Cutting a 10-site piece of the square lattice into fragments: lower bounds in the extended Hubbard model

The sites, with one orbital each, lie on a square grid:

 1   2   3   4
 5   6   7
 8   9  10

The 13 nearest-neighbour bonds are 1–2–3–4, 5–6–7, 8–9–10, 1–5, 2–6, 3–7, 5–8, 6–9 and 7–10. The Hamiltonian is H = −t Σ hᵢⱼ + U Σ nᵢ↑nᵢ↓ + V Σ (nᵢ − 1)(nⱼ − 1), where hᵢⱼ = Σσ (c†ᵢσ cⱼσ + h.c.) hops along a bond. Here t = 1, U = 4 and V = 2 on the bonds, so energies are in units of t.

We bound E₀, the lowest energy of this finite lattice model with six electrons, using interacting pieces of at most six sites.

Bounds are rounded outwards (lower ones down, upper ones up). Gaps and percentages come from the printed numbers.

From above, the best determinant found, which breaks spin symmetry with |n↑ − n↓| up to 0.57, gives −8.142 and a Lanczos vector of spin 0 over 14,400 determinants gives E₀ ≤ −9.038, with a hopping energy of −10.3. For a lower bound, put xᵢ = nᵢ − 1 and qᵢ = xᵢ²/2. Since Σxᵢ = −4, the on-site terms equal 4Σqᵢ − 8, and any multiple μ(Σxᵢ + 4) can be subtracted. If H is cut into pieces, E₀ is at least the sum of their lowest eigenvalues, each taken over all electron numbers N and spins S (Anderson's bound).

Start with the stars (a site and its neighbours). A piece that lies inside a larger one is dropped. Each term is shared equally among those of the nine pieces that contain it. Here μ = −0.6, which leaves a constant of −5.6. Like pieces share a row.

piece | how many | N, S | energy ≥
−0.5(h₁₂ + h₂₃ + h₂₆) + (4/3)(q₁ + q₃) + q₂ + 0.8q₆ + 0.2(x₁ + x₃) + 0.15x₂ + 0.12x₆ + x₁x₂ + x₂x₃ + x₂x₆ | 4 | 2, 0 | −1.810
−0.5(h₁₂ + h₁₅) + (4/3)q₁ + q₂ + q₅ + 0.2x₁ + 0.15(x₂ + x₅) + x₁x₂ + x₁x₅ | 3 | 2, 0 | −1.288
−0.5(h₂₃ + h₃₇) − h₃₄ + q₂ + q₇ + (4/3)q₃ + 4q₄ + 0.15(x₂ + x₇) + 0.2x₃ + 0.6x₄ + x₂x₃ + x₃x₇ + 2x₃x₄ | 1 | 2, 0 | −2.198
−0.5(h₂₆ + h₅₆ + h₆₇ + h₆₉) + q₂ + q₅ + q₇ + q₉ + 0.8q₆ + 0.15(x₂ + x₅ + x₇ + x₉) + 0.12x₆ + x₂x₆ + x₅x₆ + x₆x₇ + x₆x₉ | 1 | 2, 0 | −2.672

So E₀ ≥ −5.6 − 4×1.810 − 3×1.288 − 2.198 − 2.672 = −21.574. The pieces' ground states disagree: ⟨h₁₂⟩ is 0.81 in {1, 2, 3, 6} but 1.26 in {1, 2, 5} (the symmetry-averaged trial state has 0.75), and ⟨q₁⟩ is 0.308 in {1, 2, 5} but 0.454 in {1, 5, 6, 8} (the trial state has 0.309). Moving a little of a term to the piece where it contributes the higher energy raises the sum.

The next table tunes the shares, then adds a free-electron piece that spans the whole graph (its minimum is −Σ|one-electron levels|), and then lets overlapping pieces trade terms Sᵢ·Sⱼ, xᵢxⱼ and longer hops that cancel in the sum. Each entry has its own tuned μ. A linking piece is a bond that those rings miss, with its neighbours if that makes at most six.

pieces | how many | sites in each | equal | tuned | free piece | trades | gap/hopping energy | seconds
bonds | 13 | 2 | −19.55 | −18.32 | −14.09 | −14.09 | 49% | 0.6
stars | 9 | 3–5 | −21.46 | −12.09 | −11.64 | −10.96 | 19% | 2.1
connected triples | 24 | 3 | −24.05 | −14.77 | −12.30 | −12.05 | 29% | 2.1
squares with linking pieces | 5 | 4 | −14.11 | −11.19 | −11.05 | −10.85 | 18% | 0.8
connected sets of four | 41 | 4 | −19.21 | −11.15 | −11.05 | −10.72 | 16% | 16
fused squares (joined in pairs where they share a bond) with linking pieces | 5 | 4–6 | −13.60 | −9.82 | −9.82 | −9.76 | 7.0% | 8.0

For the fused squares with linking pieces, the three steps remove 83%, 0% and 1% of the equal shares' gap.

Here is a whole certificate on the fused squares with linking pieces, with the shares from the column “tuned” rounded. Here μ = −4.47, which leaves a constant of 9.88. Copies are images under the symmetry (1↔10, 2↔7, 5↔9). A piece's slack is its mean in the symmetry-averaged trial state less its bound.

piece | copies | N, S | energy ≥ | slack
−0.59h₁₂ − 0.31(h₁₅ + h₆₇) − 0.56h₂₃ − 0.37h₂₆ − 0.28h₃₇ − 0.25h₅₆ + 1.6q₁ + 3.01q₂ + 0.83q₃ + 0.58q₅ + 0.67q₆ + 0.29q₇ + 1.94x₁ + 2.62x₂ + 0.65x₃ + 0.62x₅ + 0.96x₆ + 0.43x₇ + 1.27x₁x₂ + 0.56x₁x₅ + 0.88x₂x₃ + 1.09x₂x₆ + 0.25x₃x₇ + 0.3x₅x₆ + 0.36x₆x₇ | 2 | 4, 1 | −3.442 | 0.184
−0.41h₁₂ − 0.69h₁₅ − 0.32(h₂₆ + h₆₉) − 0.43h₅₆ − 0.63h₅₈ − 0.37h₈₉ + 2.4q₁ + 0.32q₂ + 3.18q₅ + 1.33q₆ + 2q₈ + 0.24q₉ + 2.53x₁ + 1.09x₂ + 3.02x₅ + 1.275x₆ + 2.235x₈ + 0.83x₉ + 0.73x₁x₂ + 1.44(x₁x₅ + x₅x₈) + 0.55x₂x₆ + 1.27x₅x₆ + 0.43x₆x₉ + 0.56x₈x₉ | 2 | 3, 1/2 | −4.706 | 0.125
−0.16(h₂₃ + h₃₇) − h₃₄ + 0.38(q₂ + q₇) + 2.34q₃ + 4q₄ + 0.33(x₂ + x₇) + 3.17x₃ + 4.47x₄ + 0.87(x₂x₃ + x₃x₇) + 2x₃x₄ | 1 | 2, 0 | −3.418 | 0.177

So E₀ ≥ 9.88 − 2×3.442 − 2×4.706 − 3.418 = −9.834. The slacks of all copies add up to 0.795, which is this certificate's gap up to rounding, and 46% of that lies in the piece on {1, 2, 3, 5, 6, 7} and its image. The best entry in the table of all the cuts gives −9.76 ≤ E₀ ≤ −9.038.